Moment hierarchy for the spin-1/2 Heisenberg model on a four-coordinated tetragonal net, J = (1, −1, −0.5)

Spins 1/2 sit on an infinite four-coordinated tetragonal net. Its 3D cell has eight sites (A1 to A8), and A4(0,0,−1) is A4 shifted by (0,0,−1) cells. Each cell's 16 bonds form three symmetry classes:
class 1, J₁ = 1: A1–A2, A3–A4(0,0,−1), A5–A8, A6–A7 (making dimers)
class 2, J₂ = −1: A1–A3, A1–A5, A2–A4(0,−1,−1), A2–A8(−1,0,0), A3–A6, A4–A7(−1,0,1), A5–A6, A7–A8(0,1,0) (making squares)
class 3, J₃ = −0.5: A1–A2(0,0,−1), A3–A4, A5–A8(0,0,1), A6–A7(0,0,−1) (making dimers)
H = Σ J Sᵢ·Sⱼ counts each bond once, with ħ = 1. Bound the ground-state energy per site, e.

Bounds and proved ranges are rounded outwards (lower ends down, upper ends up), and a tiny safety margin can shift even round values. Gaps and percentages come from the printed numbers.

Let c₁, c₂, c₃ be the means of ⟨S·S⟩ over each class. Then e = 0.5 c₁ − c₂ − 0.25 c₃. Adding angular momenta shows c₁ ≥ −3/4 on a bond, −c₂ ≥ −1/4 on a bond and −c₃ ≥ −1/4 on a bond. Multiplying by 0.5, 1 and 0.25 and summing gives e ≥ −0.6875.

Any state bounds e from above. These repeat a unit along the given cell vectors, perhaps with commuting or disjoint gates on top, so that interval arithmetic can evaluate them on the infinite lattice.
optimized unit | repeated by | e ≤
16 unentangled spins | (1,0,0) (0,1,0) (0,0,2) | −0.4375 + 10⁻⁶
16 spins with 32 commuting gates exp(−iθSᶻSᶻ), one a bond, in local axes | (1,0,0) (0,1,0) (0,0,2) | −0.4875 + 10⁻⁶
one 16-site cluster | (1,0,0) (0,1,0) (0,0,2) | −0.4914
one 16-site cluster joined by four 4-site gates | (1,0,0) (0,1,0) (0,0,2) | −0.4914

The matrix ⟨P†Q⟩ over any list of operators is positive semidefinite in every state. A ground state averaged over symmetries keeps its energy, so entries can be equated under translations and 16 point operations, and many vanish or coincide by spin symmetries and time reversal. Optimizing over the remaining entries, or moments, is a semidefinite program, whose dual certificate is verified in interval arithmetic. The list is centred on A1, with 1 included, and reach is the sum of an operator's sites' distances from the centre, in bonds. For example, with A1, A2, A3 as sites 0 to 2, the matrix's real part, summed over components, includes
P \ Q | S₀ | S₁ | S₂ | iS₀×S₁ | iS₀×S₂
S₀ | 3/4 | c₁ | c₂ | −c₁ | −c₂
S₁ | c₁ | 3/4 | ⟨S₁·S₂⟩ | c₁ | 0
S₂ | c₂ | ⟨S₁·S₂⟩ | 3/4 | 0 | c₂
iS₀×S₁ | −c₁ | c₁ | 0 | 3/8 − (1/2)c₁ | (1/2)⟨S₁·S₂⟩
iS₀×S₂ | −c₂ | 0 | c₂ | (1/2)⟨S₁·S₂⟩ | 3/8 − (1/2)c₂

rung | operators added (how many) | moments | e ≥ | relative gap to −0.4914 | uncertified c₁, c₂, c₃ | seconds
1 | Sᵢ to reach 1 (5) | 7 | −1.3126 | 167% | −0.75, 0.75, 0.75 | <0.1
2 | Sᵢ to reach 3 (40) | 100 | −1.3126 | 167% | −0.75, 0.75, 0.75 | <0.1
3 | Sᵢ·Sⱼ on bonds to reach 3 (16) | 140 | −0.6167 | 25% | −0.66, 0.23, 0.23 | <0.1
4 | Sᵢ×Sⱼ on bonds to reach 5 (48) | 493 | −0.5261 | 7.1% | −0.50, 0.22, 0.22 | 0.2
5 | rank-2 SᵢSⱼ on bonds to reach 3 (16) | 493 | −0.5261 | 7.1% | −0.50, 0.22, 0.22 | 0.2
6 | products of spins two steps apart to reach 2 (51) | 1045 | −0.5158 | 5.0% | −0.51, 0.21, 0.20 | 0.7
7 | three-spin products to reach 2 (24) | 1134 | −0.5133 | 4.5% | −0.50, 0.21, 0.20 | 1
8 | Sᵢ to reach 5 (161); Sᵢ·Sⱼ on bonds to reach 7 (112); rank-2 SᵢSⱼ on bonds to reach 5 (48); three-spin products to reach 4 (76) | 4314 | −0.5077 | 3.3% | −0.50, 0.21, 0.20 | 29
Rank 2 is the symmetric traceless part of the tensor product, and pairs two steps apart get all three products. Three-spin products live on connected triples, as Sᵢ(Sⱼ·Sₖ) and Sᵢ·(Sⱼ×Sₖ). The levels of a bond require −c₂ ≥ −0.25, but rungs 1 and 2 have −0.75 and −0.75. Rung 3 has −0.23.

Starting from rung 7's −0.5133, each group of operators is either dropped or extended by one shell, and the extensions' gains were used to choose rung 8:
operators | e ≥ if dropped | next reach (how many) | moments | e ≥ if extended
Sᵢ | −0.5314 | 4 (85) | 1678 | −0.5107
Sᵢ·Sⱼ on bonds | −0.5133 | 5 (48) | 1425 | −0.5133
Sᵢ×Sⱼ on bonds | −0.5295 | 7 (112) | 2340 | −0.5109
rank-2 SᵢSⱼ on bonds | −0.5133 | 5 (48) | 1425 | −0.5133
products of spins two steps apart | −0.5206 | not run | – | –
three-spin products | −0.5158 | 3 (72) | 1402 | −0.5121
Dropping Sᵢ costs most, 0.0181 or 83% of that rung's gap. Of the extensions that were run, that of Sᵢ gains most, 0.0026 or 12% of that rung's gap. Adding Sᵢ·Sⱼ on bonds gained 0.6959 at first, but none of that is lost by dropping them now.

Rung 8 raises the −0.6875 worked out above to −0.5077, with a separate certificate that isn't printed. So −0.5077 ≤ e ≤ −0.4914, which is 0.0539 to 0.0702 below the unentangled state's −0.4375. Quantum Monte Carlo on 1024 sites at temperature 1/40 gives an uncertified −0.4985 ± 0.0001, 56% of the way from the lower bound to the upper. Minimizing and maximizing a mean under rung 7 and e ≤ −0.4914 bounds it too.
symmetry-averaged mean | rung 8, uncertified | best trial state | proved range
c₁ | −0.497 | −0.464 | −0.633 to −0.372
c₂ | 0.210 | 0.208 | 0.143 to 0.246
c₃ | 0.196 | 0.205 | 0.063 to 0.246
S·S on A1–A6 (2 steps) | 0.197 | not run | 0.066 to 0.248
S·S on A1–A1(0,0,1) (2 steps) | −0.211 | not run | −0.326 to −0.039
S·S on A1–A3(0,0,−1) (3 steps) | −0.203 | not run | −0.331 to −0.004
S·S on A1–A2(0,0,1) (3 steps) | 0.197 | not run | not run
S·S on A1–A6(0,0,1) (4 steps) | −0.195 | not run | not run

At other values of the spin S, rung 7 and a state with commuting gates, its repeating unit and angles chosen afresh for each row, give these bounds, beside the rung's uncertified means, all divided by S²:
S | e/S² ≥ | e/S² ≤ | relative gap | c₁ | c₂ | c₃ | S·S on A1–A6
1 | −1.8744 | −1.8319 | 2.3% | −1.39 | 0.95 | 0.93 | 0.94
3/2 | −1.8265 | −1.8019 | 1.4% | −1.24 | 0.97 | 0.96 | 0.96
2 | −1.8051 | −1.7880 | 0.96% | −1.17 | 0.98 | 0.97 | 0.97
5/2 | −1.7930 | −1.7800 | 0.73% | −1.13 | 0.98 | 0.98 | 0.98
3 | −1.7852 | −1.7748 | 0.59% | −1.11 | 0.99 | 0.98 | 0.98